Handy–Bessis bounds for the potential 0.5x⁴ + 0.5x³ on x > 0

A particle is held in x > 0 by a hard wall, where ψ = 0. It has H = p² + V, with V = 0.5x⁴ + 0.5x³ and ħ = 2m = 1. Bound the lowest level, E₀.

Bounds, including derived ones, are rounded outwards (lower ones down, upper ones up). Widths come from the printed numbers.

The lowest state has no node, so μₜ = ∫xᵗψ dx are the moments of a positive measure. For a test function h, (H − E)h = R with
  R = −h″ + (0.5x⁴ + 0.5x³ − E)h.
At E = E₀, ∫Rψ dx = −σh(0), where σ = |ψ′| at x = 0. Taking h = xᵗ gives
  0.5μₜ₊₄ + 0.5μₜ₊₃ − Eμₜ − t(t − 1)μₜ₋₂ + σδₜ₀ = 0
With μ₀ = 1, in terms of E, μ₁, μ₂, μ₃ and μ₄,
  σ = E − 0.5μ₃ − 0.5μ₄
  μ₅ = 2Eμ₁ − μ₄
  μ₆ = 4 − 2Eμ₁ + 2Eμ₂ + μ₄
  μ₇ = −4 + 12μ₁ + 2Eμ₁ − 2Eμ₂ + 2Eμ₃ − μ₄

Their Hankel matrix must be positive, also when weighted by x. For instance,
  μ₃μ₅ − μ₄² = 2Eμ₁μ₃ − μ₃μ₄ − μ₄² ≥ 0
  μ₄μ₆ − μ₅² = 4μ₄ − 4E²μ₁² + 2Eμ₁μ₄ + 2Eμ₂μ₄ ≥ 0
Where that fails, some h has R > 0 and is not negative at a wall, which the integral above forbids at E₀. At E = 2.7,
  h = x⁴ − 14x² + 21x + 0.6
  h″ = 12x² − 28
  R = 0.5x⁸ + 0.5x⁷ − 7x⁶ + 3.5x⁵ + 8.1x⁴ + 0.3x³ + 25.8x² − 56.7x + 26.38
R is positive for x > 0, with minimum 0.44 at x ≈ 0.839. As h > 0 too, the local energy E + R/h exceeds E, and E₀ > 2.7 (Barta).
At E = 4,
  h = x⁶ − 26x⁴ + 65x³ − 20x² − 44x + 0.1
  h″ = 30x⁴ − 312x² + 390x − 40
  R = 0.5x¹⁰ + 0.5x⁹ − 13x⁸ + 19.5x⁷ + 18.5x⁶ − 32x⁵ + 52.05x⁴ − 259.95x³ + 392x² − 214x + 39.6
R is positive for x > 0, with minimum 0.35 at x ≈ 1.33. Here h(0) = 0.1, and h changes sign at x ≈ 0.00227 and 1.99. Kept only where h < 0, so that hR < 0, the test function is a trial state of energy below E, so E₀ < 4.
The table has the best bounds found as more moments are used, each with an exactly checked h. Diagonalization guides the search for E. The interval's width is relative to the first excitation energy, E₁ − E₀ ≈ 7.13.

moments up to | matrix size | E₀ | width | seconds
x⁴ | 3 | ≥ −0.1 | — | 0.02
x⁶ | 4 | ≥ −0.1 | — | 0.03
x⁸ | 5 | ≥ 3.0 | — | 0.03
x¹⁰ | 6 | [3.24, 3.91] | 0.094 | 0.04
x¹² | 7 | [3.614, 3.75] | 0.019 | 0.05
x¹⁴ | 8 | [3.644, 3.667] | 0.0032 | 0.05
x¹⁶ | 9 | [3.6564, 3.6604] | 5.6×10⁻⁴ | 0.07
x²⁰ | 11 | [3.65810, 3.658234] | 1.9×10⁻⁵ | 0.1
x²⁴ | 13 | [3.6581853, 3.6581897] | 6.2×10⁻⁷ | 0.2
x²⁸ | 15 | [3.65818867, 3.65818881] | 2.0×10⁻⁸ | 0.2

With moments up to x¹⁰: without the matrix weighted by x, only E₀ ≥ 0.5 is found. Any positive factor may multiply both the measure and the test function, which changes the recursion. With moments up to x¹⁰, and factors scaled to the diagonalized state's size:

factor | E₀ | width
exp(−0.7x) | [3.32, 3.81] | 0.069
exp(−2x) | [3.55, 4.3] | 0.11
exp(−4x) | [3.26, 3.97] | 0.10
exp(−0.3x²) | [3.54, 3.73] | 0.027
exp(−0.8x²) | [3.627, 3.682] | 0.0077
exp(−2x²) | [−25.2, 4.5] | 4.2

With the factor exp(−0.8x²),
  R = −h″ + 3.2xh′ + (0.5x⁴ + 0.5x³ − 2.56x² + 1.6 − E)h
  0.5μₜ₊₄ + 0.5μₜ₊₃ − 2.56μₜ₊₂ + [1.6(2t + 1) − E]μₜ − t(t − 1)μₜ₋₂ + σδₜ₀ = 0
At E = 3.62,
  h = x⁶ − 5.2x⁵ + 5x⁴ + 2.8x³ − 0.3x² + 26.7x + 0.01
  h′ = 6x⁵ − 26x⁴ + 20x³ + 8.4x² − 0.6x + 26.7
  h″ = 30x⁴ − 104x³ + 60x² + 16.8x − 0.6
  R = 0.5x¹⁰ − 2.1x⁹ − 2.66x⁸ + 17.212x⁷ + 5.63x⁶ − 66.664x⁵ + 38.023x⁴ + 56.877x³ − 61.3396x² + 14.706x + 0.5798
R is positive for x > 0, with minimum 0.029 at x ≈ 0.617. Also h > 0, so E₀ > 3.62.
At E = 3.8,
  h = x⁴ − 1.9x³ − 0.1x² − 5.5x + 0.005
  h′ = 4x³ − 5.7x² − 0.2x − 5.5
  h″ = 12x² − 11.4x − 0.2
  R = 0.5x⁸ − 0.45x⁷ − 3.56x⁶ + 2.064x⁵ + 8.1085x⁴ + 0.0225x³ − 12.4328x² + 5.9x + 0.189
R is positive for x > 0, with minimum 0.017 at x ≈ 0.806. Here h(0) = 0.005, and h changes sign at x ≈ 9.09×10⁻⁴ and 2.69, so E₀ < 3.8.

moments up to | E₀ with this factor | width | seconds
x⁴ | ≥ −0.3 | — | 0.02
x⁶ | ≥ 1.5 | — | 0.1
x⁸ | [3.29, 3.79] | 0.070 | 0.03
x¹⁰ | [3.627, 3.682] | 0.0077 | 0.04
x¹² | [3.6565, 3.665] | 0.0012 | 0.05
x¹⁴ | [3.6574, 3.65829] | 1.2×10⁻⁴ | 0.06
x¹⁶ | [3.658176, 3.65828] | 1.5×10⁻⁵ | 0.08
x²⁰ | [3.6581881, 3.65818928] | 1.7×10⁻⁷ | 0.1

Together, these bounds put E₀ in [3.65818867, 3.65818881].

Let E* be the lowest level for V = 0.5x⁴ + 0.25x³. With test functions exp(−0.8x²) h,
  R = −h″ + 3.2xh′ + (0.5x⁴ + 0.25x³ − 2.56x² + 1.6 − E)h
  0.5μₜ₊₄ + 0.25μₜ₊₃ − 2.56μₜ₊₂ + [1.6(2t + 1) − E]μₜ − t(t − 1)μₜ₋₂ + σδₜ₀ = 0
  σ = −1.6 + E + 2.56μ₂ − 0.25μ₃ − 0.5μ₄
  μ₅ = −9.6μ₁ + 2Eμ₁ + 5.12μ₃ − 0.5μ₄
  μ₆ = 4 + 4.8μ₁ − Eμ₁ − 16μ₂ + 2Eμ₂ − 2.56μ₃ + 5.37μ₄
At E = 3,
  h = x⁴ + 6000x³ − 400x² + 21000x + 50
  h′ = 4x³ + 18000x² − 800x + 21000
  h″ = 12x² + 36000x − 800
  R = 0.5x⁸ + 3000.25x⁷ + 1297.44x⁶ − 4960x⁵ + 6310.4x⁴ − 4547.5x³ − 2140x² + 1800x + 730
R is positive for x > 0, with minimum 400 at x ≈ 0.783. Also h > 0, so E* > 3.
At E = 3.6,
  h = x⁴ − 2.2x³ − 0.2x² − 5x + 0.01
  h′ = 4x³ − 6.6x² − 0.4x − 5
  h″ = 12x² − 13.2x − 0.4
  R = 0.5x⁸ − 0.85x⁷ − 3.21x⁶ + 3.082x⁵ + 10.067x⁴ − 3.9175x³ − 12.9056x² + 7.2x + 0.38
R is positive for x > 0, with minimum 0.045 at x ≈ 0.849. Here h(0) = 0.01, and h changes sign at x ≈ 0.00200 and 2.87, so E* < 3.6.
Moments up to x²⁰ put E* in [3.3555750, 3.35557661], and E* − E₀ in [−0.30261381, −0.30261206].